The mixture A₂₀B₁₀ in a one-dimensional trap, with contact forces

20 bosons A of mass 1 and ten bosons B of mass 1 move in ℝ, each with p²/2m + ½mx² (ħ = ω = 1). A pair at distance r has V = 0.05δ(r) for AA, V = −0.2δ(r) for AB and V = 0.05δ(r) for BB. E is the ground-state energy.

Bounds, including those on the pairs' levels, are rounded outwards (lower ones down, upper ones up). The gap and percentages come from the printed numbers.

The total mass is 20 + 10 = 30. Post's identity makes H − 1/2 a sum of pair terms ½wp² + ½kr² + V, with k = mm′/30 and w = (m + m′)²/(30mm′). For gδ(r) the lowest level is η√(wk), where 2Γ(¾ − η/2)/Γ(¼ − η/2) = −γ and γ = g/(w³k)^¼.
pair | number | k | w | √(wk) | γ | η | level ≥
AA | 190 | 1/30 | 2/15 | 0.06667 | 0.5303 | 0.7450 | 0.0496
AB | 200 | 1/30 | 2/15 | 0.06667 | −2.1213 | −2.1980 | −0.1466
BB | 45 | 1/30 | 2/15 | 0.06667 | 0.5303 | 0.7450 | 0.0496
So E ≥ 0.5 + 190 × 0.0496 − 200 × 0.1466 + 45 × 0.0496 = −17.1640.

The internal kinetic energy of A₂₀ and B₁₀ can be reshared, since any normalized mix of pᵢ − P/N, pⱼ − P′/N′ and two species' relative momentum is conjugate to r, with P and P′ their total momenta. A share s from N bosons of total mass M gives like pairs w = 4s/M, and n unlike pairs √w = Σ√(s(N − 1)²/Mn) + √((M + M′)²/30MM′n). A gives 0.146 (was 2/3) to AA and 0.854 (was 1/3) to AB; B gives 0.948 (was 2/3) to AB and 0.052 (was 1/3) to BB (60 ms to optimize).
pair | w, rounded down | √(wk) | γ | η | level ≥
AA | 0.146 × 1/5 ≥ 0.029200 | 0.03120 | 1.6566 | 1.0317 | 0.0321
AB | [√(0.854 × 361/4000) + √(0.948 × 81/2000) + √(3/4000)]² ≥ 0.25095 | 0.09146 | −1.32014 | −0.7603 | −0.0696
BB | 0.052 × 2/5 ≥ 0.020800 | 0.02633 | 2.136 | 1.1018 | 0.0290
Now E ≥ 0.5 + 190 × 0.0321 − 200 × 0.0696 + 45 × 0.0290 = −6.0160.

From above take exp(−½Σar²), with a = 0.03 for AA, 0.084 for AB and 0.032 for BB. A pair has ⟨r²⟩ = (1/2)R and ⟨δ⟩ = 1/√(πR), where R is its resistance in a network of conductances a. Modes within A have stiffness 20 × 0.03 + 10 × 0.084 = 1.44 and within B have stiffness 20 × 0.084 + 10 × 0.032 = 2. Energies are rounded up.
pair | R | (1/4)a(1/m + 1/m′) | (1/4)kR | ⟨V⟩ | all such pairs
AA | 2/1.44 ≈ 1.389 | 0.0150 | 0.0116 | 0.0240 | 9.6140
AB | (19/20)/1.44 + (9/10)/2 + 1/16.80 ≈ 1.169 | 0.0420 | 0.0098 | −0.1043 | −10.5000
BB | 2/2 ≈ 1.000 | 0.0160 | 0.0084 | 0.0283 | 2.3715
With the centre of mass, E ≤ 1.9855.

So −6.0160 ≤ E ≤ 1.9855. The gap 8.0015 is 30% of the trial state's Σ|⟨V⟩| = 26.7, and resharing closed 58% of Post's. Gaussians of the unrounded widths overshoot the reshared levels by totals of 1.6636 for AA, 5.7513 for AB and 0.5805 for BB, leaving 0.0061 for the trial state's extra kinetic energy and rounding. Attraction wins, as E is below the free 15. Without the trap this state has internal energy −3.056 or less, so some of the atoms bind by themselves.

Changing only AB gives:
V for AB | A's share to AB | Post | reshared | upper
0.2δ(r) | 0.49 | 26.816 | 27.055 | 32.734
−0.1δ(r) | 0.69 | 6.616 | 8.731 | 11.453
−0.4δ(r) | 0.957 | −107.664 | −52.843 | −24.594